Inner projections for two anyons with statistics parameter 1/2 in a trap, with inverse-quartic repulsion

Two anyons in a plane gain the phase exp(iπα), α = 1/2, on exchange, and their wavefunction vanishes at contact. They have H = ½(p₁² + p₂² + r₁² + r₂²) + V in oscillator units, with V = 20/r⁴ at distance r. E is the lowest level with relative angular momentum −2 + α and an unexcited centre of mass.

Bounds are rounded outwards (lower ones down, upper ones up). Gaps come from the printed numbers.

Write the state as f(r) times the free r^(3/2) exp(−r²/4). On f, H = 7/2 + K + V, and means ⟨…⟩ have the weight r⁴ exp(−r²/2). Here Krᵏ = k rᵏ − k(k + 3) rᵏ⁻², so Kr = −4/r + r and Kr² = −10 + 2r². Its levels are 0, 2, 4, … ⟨Krᵏ⟩ = 0 and ⟨r⟩ = μ = (8/3)√(2/π) ≈ 2.127692 give ⟨r⁻¹⟩ = (1/4)μ, ⟨r²⟩ = 5, ⟨r³⟩ = 6μ, ⟨r⁴⟩ = 35, ⟨r⁵⟩ = 48μ, ⟨r⁶⟩ = 315, ⟨r⁷⟩ = 480μ and ⟨r⁸⟩ = 3465.

Schwarz's inequality gives V ≥ |g⟩⟨g|/⟨g²/V⟩ for any g. Choosing g = (K − ε)f makes this weaker repulsion solvable: it lifts as many of K's levels above ε as the quadratic form G = ⟨fg⟩ + ⟨g²/V⟩ has negative directions. Try f = 1, with Kf = 0 and 1/V = r⁴/20:
⟨r⁴f²⟩ = ⟨r⁴⟩ = 35.
So G = (7/4)ε² − ε, negative from 0 to 0.571. Hence E − 7/2 ≥ 0.571.

At ε = 1.096, one level must be lifted:
f = 1 − 1.06r − 0.0315r²
g = 4.24/r − 0.781 + 0.10176r − 0.028476r²
⟨fg⟩ ≈ ⟨4.24/r − 5.2754 + 0.79606r − 0.1117401r² + 0.02697912r³ + 0.000896994r⁴⟩ ≈ −1.50916
⟨g²/V⟩ ≈ ⟨0.89888r² − 0.331144r³ + 0.07364429r⁴ − 0.02002128r⁵ + 0.00274173r⁶ − 0.0002897718r⁷ + 0.00004054413r⁸⟩ ≈ 1.50795.
G ≈ −0.00121 < 0, so E − 7/2 ≥ 1.096. Bazley's projection on 1, 2, 4, 8 and 16 of K's eigenfunctions gives 0.571, 0.960, 1.1018, 1.1102 and 1.11117.

Building f from the first n of 1, r, r², …, with Rayleigh–Ritz in the same, encloses E − 7/2. Gaps are relative to V's shift of this level, about 1.11.
n | lower | upper | gap | time
2 | 1.09 | 1.29 | 18% | 8 ms
3 | 1.096 | 1.137 | 3.7% | 10 ms
4 | 1.103 | 1.115 | 1.1% | 10 ms
6 | 1.1112 | 1.1132 | 0.18% | 20 ms
8 | 1.11159 | 1.11191 | 0.029% | 30 ms
12 | 1.111752 | 1.111782 | 0.0027% | 60 ms
16 | 1.1117581 | 1.1117615 | 0.00031% | 0.097 s
24 | 1.111760152 | 1.111760231 | 7.1×10⁻⁶% | 0.25 s
So 4.611760152 ≤ E ≤ 4.611760231.